Ranking 4 shapes of H₆⁵⁺

Shape I: Sites 1–6 are fixed in the xy plane at (0,0), (2,0), (3,1), (5,1), (6,2) and (8,2), with x in units of 0.35 and y in units of 0.35√3.
Shape II: Sites 1–6 are fixed in the xy plane at (0,1), (1,0), (1,2), (2,1), (4,1) and (6,1), with x in units of 0.35 and y in units of 0.35√3.
Shape III: Sites 1–6 are fixed in the xy plane at (0,1), (2,1), (3,0), (3,2), (4,3) and (6,3), with x in units of 0.35 and y in units of 0.35√3.
Shape IV: Sites 1–6 are fixed in the xy plane at (0,0), (0,2), (1,1), (3,1), (4,0) and (4,2), with x in units of 0.35 and y in units of 0.35√3.
Each site holds a proton. An electron in ℝ³ has H = −½Δ − Σ Zᵢ/rᵢ in atomic units, Zᵢ being the 6 charges and rᵢ its distances to them. How do I, II, III and IV rank by the ground energy E, and by E + U with the nuclear repulsion U?

Bounds are rounded outwards (lower ones down, upper ones up). Differences and the percentage come from the printed bounds.

First, each one's point group, its repulsion, and the upper bound from an atomic orbital exp(−Zᵢrᵢ) on the best site:
I (C₂h): U = 5/0.7 + 4/√1.47 + 3/√3.43 + 2/√5.88 + 1/√9.31 is in [13.2143, 13.2144]. Site 3 feels the potential 2/0.7 + 2/1.21 + 1/1.85 ≈ 5.05, and gives E ≤ −3.98.
II (C₂v): U = 7/0.7 + 3/√1.47 + 2/1.4 + 2/√3.43 + 1/2.1 is in [15.4590, 15.4591]. Site 4 feels the potential 4/0.7 + 1/1.4 ≈ 6.43, and gives E ≤ −4.42.
III (Cs): U = 5/0.7 + 4/√1.47 + 1/1.4 + 3/√3.43 + 1/2.1 + 1/√5.88 is in [13.6647, 13.6648]. Site 4 feels the potential 2/0.7 + 3/1.21 ≈ 5.34, and gives E ≤ −4.14.
IV (D₂h): U = 5/0.7 + 6/√1.47 + 2/1.4 + 2/√3.43 is in [14.6000, 14.6001]. Site 3 feels the potential 3/0.7 + 2/1.21 ≈ 5.94, and gives E ≤ −4.31.

By Lieb's monotonicity theorem, E can't fall if none of the 15 distances shrinks. No matching of equal nuclei does that for any two of I, II, III and IV.

Write E = −k²/2. Relative to −½Δ + k²/2, each k/rᵢ has the eigenvalue 1/n on the nth shell of Sturmians (hydrogen orbitals with exponent k) about its site. Raising these to 1/(N+1) past shell N can only strengthen the attraction, and dropping them only weaken it, so finite matrices enclose E (Birman–Schwinger). The table has these enclosures, and how many of the 6 pairs they order.
N | I | II | III | IV | by E | by E+U | time
2 | [−5.54, −3.84] | [−6.20, −4.79] | [−5.66, −4.09] | [−5.93, −4.58] | 0 | 0 | 40 ms
4 | [−5.13, −4.88] | [−5.93, −5.76] | [−5.34, −5.16] | [−5.730, −5.645] | 6 | 5 | 50 ms
6 | [−5.088, −5.038] | [−5.906, −5.873] | [−5.306, −5.271] | [−5.716, −5.695] | 6 | 6 | 0.1 s
8 | [−5.081, −5.062] | [−5.901, −5.889] | [−5.301, −5.287] | [−5.7116, −5.7029] | 6 | 6 | 0.3 s
10 | [−5.0778, −5.0695] | [−5.8994, −5.8937] | [−5.2986, −5.2922] | [−5.7102, −5.7054] | 6 | 6 | 1.2 s

With the best bounds above, the differences in E are IV − II in [0.183, 0.194], III − IV in [0.406, 0.418] and I − III in [0.214, 0.230]. So II < IV < III < I. The widest enclosure is 1.0% of the least difference between II and I, 0.8159. The differences in E + U are III − I in [0.221, 0.237], IV − III in [0.517, 0.529] and II − IV in [0.664, 0.676]. So I < III < IV < II.